Partition function of an Ising ferromagnet on a 3×3 grid with both diagonals

Spins σ = ±1 on sites a to i have H = −ΣJσσ′ over 20 bonds.
J = 1: ab, ad, ae, bc, bd, be, bf, ce, cf, de, dg, dh, ef, eg, eh, ei, fh, fi, gh, hi
Bound ln Z at kT = 3.

Bounds are rounded outwards (lower ones down, upper ones up), and the gaps between them come from the printed numbers.

As a trial state, keep only the tree ae, be, ce, de, ef, eg, eh, ei. Correlations multiply along it, with t = tanh(1/3) = 0.3215, so the other bonds' J⟨σσ⟩ are: ab via e, t²; ad via e, t²; bc via e, t²; bd via e, t²; bf via e, t²; cf via e, t²; dg via e, t²; dh via e, t²; fh via e, t²; fi via e, t²; gh via e, t²; hi via e, t². Gibbs–Bogoliubov adds (12t²)/T to 9 ln 2 + 8 ln cosh(1/3), so ln Z ≥ 7.088. Retuning the tree's correlations gives 8.076, with eh moving most, to 0.89.

If a random tree contains each bond with probability ρ, then H is the mean of tree models with couplings J/ρ, and convexity bounds ln Z from above. With the three trees
ab, bc, ce, de, ef, eg, eh, hi
ae, bd, bf, cf, de, ei, fh, gh
ad, be, ce, dg, dh, ei, fi, hi
equally likely, ln Z ≤ 9 ln 2 + (16/3) ln cosh(1) + (8/3) ln cosh(1/2) ≤ 8.873. Over all 17,745 spanning trees, ρ is the effective resistance: 137/455 on be, de, ef, eh; 34/91 on bd, bf, dh, fh; 83/195 on ae, ce, eg, ei; about 0.45 on ab, ad, bc, cf, dg, fi, gh, hi. The unrounded values give 8.777.

Any n sites can hold Σρ ≤ n − 1, and within that limit the best ρ evens out |J|/ρ. The densest part is the whole graph, with Σ|J| = 20 for eight tree bonds. So ln Z ≤ 9 ln 2 + 8 ln cosh(5/6) ≤ 8.744, whatever the signs.

Splitting Z by the relative signs of some spins merges them into one, which feels the sum of their fields. Each line bounds one branch's ln Z with its own best ρ, after any constant ΣJσσ′/T among the merged spins.
b = e: field 2a + 2c + 2d + 2f + g + h + i; 1/3 + 8 ln 2 + 7 ln cosh(19/21) ≤ 8.4213
b = −e: field −g − h − i; −1/3 + 8 ln 2 + 5 ln cosh(3/5) + 2 ln cosh(1/3) ≤ 6.1717
b = e = h: field 2a + 2c + 3d + 3f + 2g + 2i; 2/3 + 7 ln 2 + 6 ln cosh(1) ≤ 8.1214
b = e = −h: field 2a + 2c + d + f; 7 ln 2 + 4 ln cosh(2/3) + 2 ln cosh(1/3) ≤ 5.7911
b = −e = h: field d + f; −2/3 + 7 ln 2 + 6 ln cosh(1/3) ≤ 4.5128
b = −e = −h: field −d − f − 2g − 2i; 7 ln 2 + 4 ln cosh(2/3) + 2 ln cosh(1/3) ≤ 5.7911
b = e = h = d: field 3a + 2c + 3f + 3g + 2i; 5/3 + 6 ln 2 + 5 ln cosh(1) ≤ 7.9945
b = e = h = −d: field a + 2c + 3f + g + 2i; −1/3 + 6 ln 2 + 3 ln cosh(1) + 2 ln cosh(1/3) ≤ 5.2361
b = e = −h = d: field 3a + 2c + f + g; 1/3 + 6 ln 2 + ln cosh(1) + 2 ln cosh(2/3) + 2 ln cosh(1/3) ≤ 5.4501
b = e = −h = −d: field a + 2c + f − g; −1/3 + 6 ln 2 + 2 ln cosh(2/3) + 3 ln cosh(1/3) ≤ 4.4042
b = −e = h = d: field a + f + g; −1/3 + 6 ln 2 + 5 ln cosh(1/3) ≤ 4.0984
b = −e = h = −d: field −a + f − g; −1 + 6 ln 2 + 5 ln cosh(1/3) ≤ 3.4317
b = −e = −h = d: field a − f − g − 2i; −1/3 + 6 ln 2 + 2 ln cosh(2/3) + 3 ln cosh(1/3) ≤ 4.4042
b = −e = −h = −d: field −a − f − 3g − 2i; 1/3 + 6 ln 2 + ln cosh(1) + 2 ln cosh(2/3) + 2 ln cosh(1/3) ≤ 5.4501
The table sums Z over these branches and those of further splits, giving each its own retuned tree for the lower bound. The spins are picked greedily for the upper bound, in an untimed search. Gaps are relative to ln Z − 9 ln 2, which by enumeration is 1.964.
spins merged | ln Z ≥ | ln Z ≤ | gap | time
be | 8.128 | 8.522 | 20% | 0.06 s
beh | 8.172 | 8.322 | 7.6% | 0.08 s
behd | 8.187 | 8.262 | 3.8% | 0.1 s
behdf | 8.202 | 8.203 | 0.051% | 0.03 s

Of 16 rings of 3 bonds, none is frustrated; of 29 rings of 4 bonds, none is frustrated. Enumeration gives the levels −20 (×2), −14 (×8), −10 (×8), −8 (×28), … and ln Z = 8.202. Bethe's choice ρ = 1 gives 7.329, which the bounds already show to be too low. At other temperatures, without branching, ln Z is bounded as follows.
T | tree ≥ | exact | reweighted ≤
12 | 6.27 | 6.32 | 6.42
6 | 6.46 | 6.61 | 6.92
3/2 | 14.10 | 14.11 | 14.31
3/4 | 27.36 | 27.36 | 27.37